A dodecomino in the magnetic field B = 2

■ ■ ■ · ·
■ ■ ■ ■ ·
■ ■ ■ ■ ■

These unit squares have the origin at the picture's lower left corner. Bound the lowest eigenvalue λ₁ of the continuum (−i∇ − A)², with curl A = B and hard walls.

Bounds, including that on |A|, are rounded outwards (lower ones down, upper ones up). Percentages come from the printed bounds.

The flux is 2×12/2π = 3.82 quanta. Take A = B(−0.8y + 1.2, 0.2x − 0.5).

hull corner | A/B | squared
(0, 0) | (1.2, −0.5) | 1.69
(5, 0) | (1.2, 0.5) | 1.69
(5, 1) | (0.4, 0.5) | 0.41
(3, 3) | (−1.2, 0.1) | 1.45
(0, 3) | (−1.2, −0.5) | 1.69

So |A| ≤ 1.3B, and by the triangle inequality no √λₙ moves faster than 1.3 per unit of B. If the bound so carried for level n exceeds Ritz value n − 1, Lehmann–Goerisch restores tight lower bounds below n. Each step thus spends at least one level. At B = 0, where Lehmann–Goerisch starts the chain from Liu's bound on a higher level, 1.9422 ≤ λ₁ ≤ 1.9424. Each row carries one bound to the next field, checks it against the Ritz value below it, and encloses λ₁ there.

at the old B | new B | carried bound | Ritz | λ₁
λ₂₉ ≥ 38.92 | 0.08 | (√38.92 − 0.104)² ≥ 37.63 | λ₂₈ ≤ 36.63 | 1.943 to 1.944
λ₂₇ ≥ 35.67 | 0.12 | (√35.67 − 0.052)² ≥ 35.05 | λ₂₆ ≤ 34.35 | 1.944 to 1.945
λ₂₆ ≥ 34.12 | 0.22 | (√34.12 − 0.13)² ≥ 32.61 | λ₂₅ ≤ 31.91 | 1.950 to 1.951
λ₂₃ ≥ 30.92 | 0.32 | (√30.92 − 0.13)² ≥ 29.49 | λ₂₂ ≤ 29.10 | 1.958 to 1.959
λ₂₁ ≥ 28.41 | 0.36 | (√28.41 − 0.052)² ≥ 27.85 | λ₂₀ ≤ 27.65 | 1.963 to 1.964
λ₂₀ ≥ 27.41 | 0.48 | (√27.41 − 0.156)² ≥ 25.80 | λ₁₉ ≤ 25.48 | 1.979 to 1.980
λ₁₉ ≥ 25.37 | 0.52 | (√25.37 − 0.052)² ≥ 24.84 | λ₁₈ ≤ 24.42 | 1.985 to 1.987
λ₁₈ ≥ 24.29 | 0.54 | (√24.29 − 0.026)² ≥ 24.03 | λ₁₇ ≤ 23.72 | 1.989 to 1.990
λ₁₇ ≥ 23.61 | 0.66 | (√23.61 − 0.156)² ≥ 22.11 | λ₁₆ ≤ 22.01 | 2.012 to 2.013
λ₁₆ ≥ 21.81 | 0.72 | (√21.81 − 0.078)² ≥ 21.08 | λ₁₅ ≤ 20.78 | 2.025 to 2.026
λ₁₅ ≥ 20.71 | 0.84 | (√20.71 − 0.156)² ≥ 19.31 | λ₁₄ ≤ 19.12 | 2.055 to 2.056
λ₁₃ ≥ 18.75 | 0.96 | (√18.75 − 0.156)² ≥ 17.42 | λ₁₂ ≤ 17.34 | 2.089 to 2.091
λ₁₂ ≥ 17.27 | 1.06 | (√17.27 − 0.13)² ≥ 16.20 | λ₁₁ ≤ 16.03 | 2.121 to 2.122
λ₁₁ ≥ 15.97 | 1.22 | (√15.97 − 0.208)² ≥ 14.35 | λ₁₀ ≤ 14.29 | 2.179 to 2.180
λ₁₀ ≥ 14.22 | 1.3 | (√14.22 − 0.104)² ≥ 13.44 | λ₉ ≤ 13.34 | 2.210 to 2.211
λ₉ ≥ 13.28 | 1.4 | (√13.28 − 0.13)² ≥ 12.34 | λ₈ ≤ 12.19 | 2.252 to 2.253
λ₈ ≥ 12.17 | 1.52 | (√12.17 − 0.156)² ≥ 11.10 | λ₇ ≤ 10.93 | 2.306 to 2.307
λ₇ ≥ 10.89 | 1.58 | (√10.89 − 0.078)² ≥ 10.38 | λ₆ ≤ 10.32 | 2.334 to 2.335
λ₆ ≥ 10.21 | 1.86 | (√10.21 − 0.364)² ≥ 8.016 | λ₅ ≤ 7.838 | 2.479 to 2.480
λ₅ ≥ 7.829 | 1.92 | (√7.829 − 0.078)² ≥ 7.398 | λ₄ ≤ 7.342 | 2.513 to 2.514
λ₄ ≥ 7.303 | 2 | (√7.303 − 0.104)² ≥ 6.751 | λ₃ ≤ 5.309 | 2.55944 to 2.55954

After 21 steps with 1141 quintic functions (5.8 s), 2.55944 ≤ λ₁ ≤ 2.55954, a width of 0.016% of the magnetic shift, which is about 2.55954 − 1.9422 = 0.61734. Also 3.722 ≤ λ₂ ≤ 3.723 and 5.307 ≤ λ₃ ≤ 5.309. The Landau bound λ₁ ≥ B reaches 78% of λ₁, and the diamagnetic bound, which is the field-free 1.9422, reaches 76%. Uncertified, the field-free state has the position covariance C ≈ [0.441, −0.054; −0.054, 0.289], so its shift B² det C/tr C ≈ 0.682 in the best linear gauge is 1.10 times the true one.